The ground-state spin of Ni₈Cr₄ as a cubane inside an eight-membered ring

Sites 1…5, 7, 9, 11 are Ni²⁺ (s = 1); sites 6, 8, 10, 12 are Cr³⁺ (s = 3/2). H = Σ J Sᵢ·Sⱼ over 26 bonds (model values, cm⁻¹):
J = 20 on 1–3, 2–4, 5–6, 5–12, 6–7, 7–8, 8–9, 9–10, 10–11, 11–12
J = 16 on 1–6, 1–12, 2–6, 2–8, 3–8, 3–10, 4–10, 4–12
J = 10 on 1–2, 1–4, 2–3, 3–4
J = 4 on 1–5, 2–7, 3–9, 4–11
Without diagonalizing, which total spin from 0 to 14 has the least energy E(S)? M is the total Sᶻ.

Bounds are rounded outwards (lower ones down, upper ones up) unless marked “about”. Differences and the percentage come from the printed bounds.

Lieb–Mattis fails on the loop 1–2–3–1, with its 3 antiferromagnetic bonds. A best collinear state turns 6, 8, 10, 12 down and frustrates 10 bonds, for an energy −528 + 2×96 = −336 and |M| = 2.

S(A) sums the spins on the sites A, and a ⊗ b → c gives the sizes of two spins and of their sum. In a coupled state Sᵢ acts as gᵢS(A) (projection theorem), with g = 1 at first. Joining A to B adds the energy K times the product S(A)·S(B), where K = Σ J gᵢgⱼ over the bonds between them:
  Align S(2,7) to 2: g = 1/2, inner bonds 4×1 = 4.
  Align S(4,11) to 2: g = 1/2, inner bonds 4×1 = 4.
  Align S(5,9) to 2: g = 1/2.
  Align S(6,8) to 3: g = 1/2.
  Align S(10,12) to 3: g = 1/2.
  S(4,11) with S(10,12), 2 ⊗ 3 → 1: product (2 − 6 − 12)/2 = −8, K = 2×16×(1/2)×(1/2) + 2×20×(1/2)×(1/2) = 18, energy −144; g scales by (6 − 8)/2 = −1 and 2.
  S(4,10,11,12) with S(5,9), 1 ⊗ 2 → 1: product (2 − 2 − 6)/2 = −3, K = 2×20×(1/2) = 20, energy −60; g scales by (2 − 3)/2 = −1/2 and 3/2.
  S₁ with S₃, 1 ⊗ 1 → 0: product (0 − 2 − 2)/2 = −2, K = 20, energy −40.
  S(2,7) with S(4,5,9,10,11,12), 2 ⊗ 1 → 3: product (12 − 6 − 2)/2 = 2, K = 20×(1/4)×(1/2) = 2.5, energy 5; g scales by (6 + 2)/12 = 2/3 and 1/3.
  S(2,4,5,7,9,10,11,12) with S(6,8), 3 ⊗ 3 → 0: product (0 − 12 − 12)/2 = −12, K = 2×16×(1/3)×(1/2) + 2×20×(1/4)×(1/2) + 2×20×(1/3)×(1/2) = 17, energy −204.
So min E ≤ 2×4 − 144 − 60 − 40 + 5 − 204 = −435, with S = 0. A matrix-product state certifies E(0) ≤ −479.75. Any sector with a lower bound above that is out.

Split H − 66M into solvable pieces and their symmetry images, whose minima add up to a lower bound. M′ is a piece's own M:
  20 S₁·S₃ − 20M′ is least at 1 ⊗ 1 → 0: 20×(−2) − 20×0 = −40; likewise S₂·S₄
  14 S₆·S(5,7) − 25M′ is least at 3/2 ⊗ 2 → 3/2: 14×(−3) − 25×(3/2) = −79.5; likewise S₈·S(7,9), S₁₀·S(9,11) and S₁₂·S(5,11)
  5 S(1,2,6)² − 15M′ is least at spin 1/2: 5×0.75 − 15×(1/2) = −3.75; likewise S(1,4,12)², S(2,3,8)² and S(3,4,10)²
  S(1,5,6)² − 3M′ is least at spin 1/2: 0.75 − 3×(1/2) = −0.75 [8 images]
  4 S(1,5)·S(6,12) − 10M′ is least at 2 ⊗ 3 → 2: 4×(−6) − 10×2 = −44; likewise S(2,7)·S(6,8), S(3,9)·S(8,10) and S(4,11)·S(10,12)
Bonds in several pieces get their full J: 2×2 = 4 on 1–5; 10 + 4 + 2 = 16 on 1–6; 14 + 4 + 2 = 20 on 5–6 (and bonds equivalent by symmetry). The pieces' fields total 20 + 2×15 + 10 + 2×3 = 66 on 1, 2, 3, 4; 2×25 + 10 + 2×3 = 66 on 5, 7, 9, 11; 25 + 15 + 2×10 + 2×3 = 66 on 6, 8, 10, 12. Subtract the squares' s(s+1) terms, 217. The sum is −2×40 − 4×79.5 − 4×3.75 − 8×0.75 − 4×44 − 217 = −812, so at M = S, E(S) ≥ −812 + 66S. That reaches −479.75 at S ≈ 5.03, and excludes S ≥ 6.

A moment bound minimizes ⟨H⟩ requiring only ⟨O†O⟩ ≥ 0 for spin polynomials O of a given degree (at degree 3, scalars and vectors on connected sites), and that S² acts as S(S+1) in the moments used. Optimality adds two facts about a sector's lowest state: ⟨[H, Sᵢ·Sⱼ×Sₖ]⟩ = 0, and ⟨[O, [H, O]]⟩ ≥ 0 for O = Σ c Sᵢ·Sⱼ. Certified bounds on E(S) (costs are for S = 0), with a dash where one wasn't run:
S | multiplets | degree 1 (13 moments, <0.1 s) ≥ | degree 2 (330, 0.3 s) ≥ | + optimality (330, 0.6 s) ≥ | + degree 3 (2551, 11 s) ≥ | trial ≤
0 | 9092 | −653.41 | −493.10 | −490.49 | −483.10 | −479.75
1 | 25,018 | −664.61 | −487.16 | −484.45 | −475.57 | −469.48
2 | 35,046 | −650.19 | −469.00 | – | – | –
3 | 37,716 | −622.81 | −440.53 | – | – | –
4 | 33,988 | −586.32 | −402.11 | – | – | –
5 | 26,432 | −540.69 | −353.87 | – | – | –
The spins not listed are already excluded.

Degree 1 removes none; degree 2 removes S = 2 to 5; optimality removes none; degree 3 removes S = 1. E(0) is enclosed to 3.35 cm⁻¹ (0.70% of 479.75). So the ground state has S = 0, and not the collinear 2. The lowest level of another spin lies between −475.57 + 479.75 = 4.18 and −469.48 + 483.1 = 13.62 cm⁻¹ higher. In H − hM, no higher spin crosses before h = 4.18 cm⁻¹, about 4.5 T at g = 2 (0.9337 cm⁻¹ per tesla).

Uncertified, symmetrized ⟨Sᵢ·Sⱼ⟩ at S = 0 in the last relaxation (trial state in brackets), for one bond of each symmetry class: 0.12 (0.13) on 1–2, −1.20 (−1.18) on 1–3, 0.69 (0.66) on 1–5, −1.23 (−1.21) on 1–6, −1.84 (−1.84) on 5–6.